Lowest energy at 3/2 flux quanta per cell in a rectangular lattice with plane group p2mm

A spinless charge in the infinite plane has H = (−i∇ − A)² + V, with

V = −0.05 C₁ + 0.1 C₂
C₁ = cos x
C₂ = cos x cos y

The coordinates are the phases bᵢ·r of the cell's reciprocal basis, so ∇² = ∂x² + 1.5∂y², with energies in units of ħ²b₁²/2m. Reciprocal vectors G = (h, j) have integer entries, and |G|² = h² + 1.5j². Lengths are in units of 1/b₁. The field B = curl A is uniform, and B times the cell's area is 2π × 3/2. Bound the bottom E₀ of the spectrum.

Bounds are rounded outwards (lower ones down, upper ones up) unless marked ≈, and the factors exp(−X/2) and √(1 − exp(−X)) below are rounded up. Percentages come from the printed numbers.

The cell's area is 4π²/√1.5, so B ≈ 0.2923863005, and without V the Landau levels are (2n + 1)B. Term by term, V ≥ v = −(0.05×1 + 0.1×1) = −0.15. Hence E₀ ≥ B + v ≥ 0.1423. By the diamagnetic inequality, E₀ is also at least its value with no field, which plane waves put above −0.0023. To mix the two, let K = (−i∇ − A)² ≥ B and write H = 0.9K + (0.1K + V). The bracket is at least the bottom of −0.1∇² + V, which plane waves put above −0.0236. So E₀ ≥ 0.9B − 0.0236 ≥ 0.2395, better than either.

Let P project on the lowest Landau level. It turns a wave exp(iG·r) into exp(−X/2) times a unitary, with X = |G|²/2B. These are the waves of V and V²:

wave | G² | sum of coefficients' sizes ≤ | X | exp(−X/2) ≤
C₁ | 1 | 1 | 1.71 | 0.426
C₂ | 2.5 | 1 | 4.28 | 0.118
C₃ = cos y | 1.5 | 1 | 2.565 | 0.278
C₄ = cos 2x | 4 | 1 | 6.84 | 0.033
C₅ = cos 2x cos y | 5.5 | 1 | 9.41 | 0.010
C₆ = cos 2y | 6 | 1 | 10.3 | 0.006
C₇ = cos 2x cos 2y | 10 | 1 | 17.1 | 0.001

So ‖PVP‖ ≤ 0.05×0.426 + 0.1×0.118 = 0.0331. Each wave leaks out of the level with amplitude √(1 − exp(−X)), so the squared coupling to higher levels is at most (0.05×0.906 + 0.1×0.994)² ≤ 0.02094. It's also at most ‖PV²P‖, and
V² = 0.00375 − 0.005 C₃ + 0.00375 C₄ − 0.005 C₅ + 0.0025 C₆ + 0.0025 C₇
makes that at most 0.00375 + 0.005×0.278 + 0.00375×0.033 + 0.005×0.01 + 0.0025×0.006 + 0.0025×0.001 ≤ 0.00534. The two blocks of H are at least B − 0.0331 ≥ 0.25928 and 3B + v ≥ 0.72715. The 2×2 matrix with that diagonal and squared coupling 0.00534 gives E₀ ≥ 0.2481, the best so far. From above, the level's Gaussian state damps each wave by exp(−X). Centred at (0, 1)π, where C₁ ≈ 1.00 and C₂ ≈ −1.00, it gives E₀ ≤ 0.2820.

The unitaries for (1, 0) and (0, 1) commute up to exp(±2πi × 2/3), so they reduce to 3×3 clock and shift matrices, times phases exp(iθ₁) and exp(iθ₂). Now let P keep N levels. At each θ, Ritz's method gives an upper bound. Any E < (2N + 1)B + v is a lower one if no eigenvalue falls below it on subtracting [PV²P − (PVP)²]/[(2N + 1)B + v − E] (Schur). The best state's energy is stationary in θ, so a grid of half-spacing δ misses it by at most ½Σ|V(G)|(|h| + |j|)²δ² ≈ 0.225δ², an allowance that the lower bounds include.

N | (2N + 1)B + v | E₀ ≥ | E₀ ≤ | width/(B − E₀) | allowance for θ | time
1 | 0.73 | 0.2635 | 0.2705 | 30% | 8.5×10⁻⁵ | 0.5 s
2 | 1.31 | 0.2673 | 0.2704 | 13% | 8.5×10⁻⁵ | 0.5 s
4 | 2.48 | 0.26855 | 0.26935 | 3.4% | 9.4×10⁻⁶ | 1.4 s
8 | 4.82 | 0.268740 | 0.268794 | 0.23% | 1.0×10⁻⁶ | 3.1 s
20 | 11.84 | 0.2687433 | 0.2687445 | 0.0051% | 1.0×10⁻⁶ | 9.9 s

So 0.2687433 ≤ E₀ ≤ 0.2687445, and the lattice lowers the energy by between 0.0236418 and 0.0236431. The lowest level's upper bound alone finds 93% of the proved 0.0236418. At other fields:

flux quanta | B | E₀ | B − E₀
0 | 0 | [−0.0023, −0.0022] | [0.0022, 0.0023]
1 | 0.19492 | [0.1754, 0.1756] | [0.0193, 0.0196]
3/2 | 0.2923863005 | [0.2687433, 0.2687445] | [0.0236418, 0.0236431]
4 | 0.779697 | [0.7297, 0.7298] | [0.0498, 0.0500]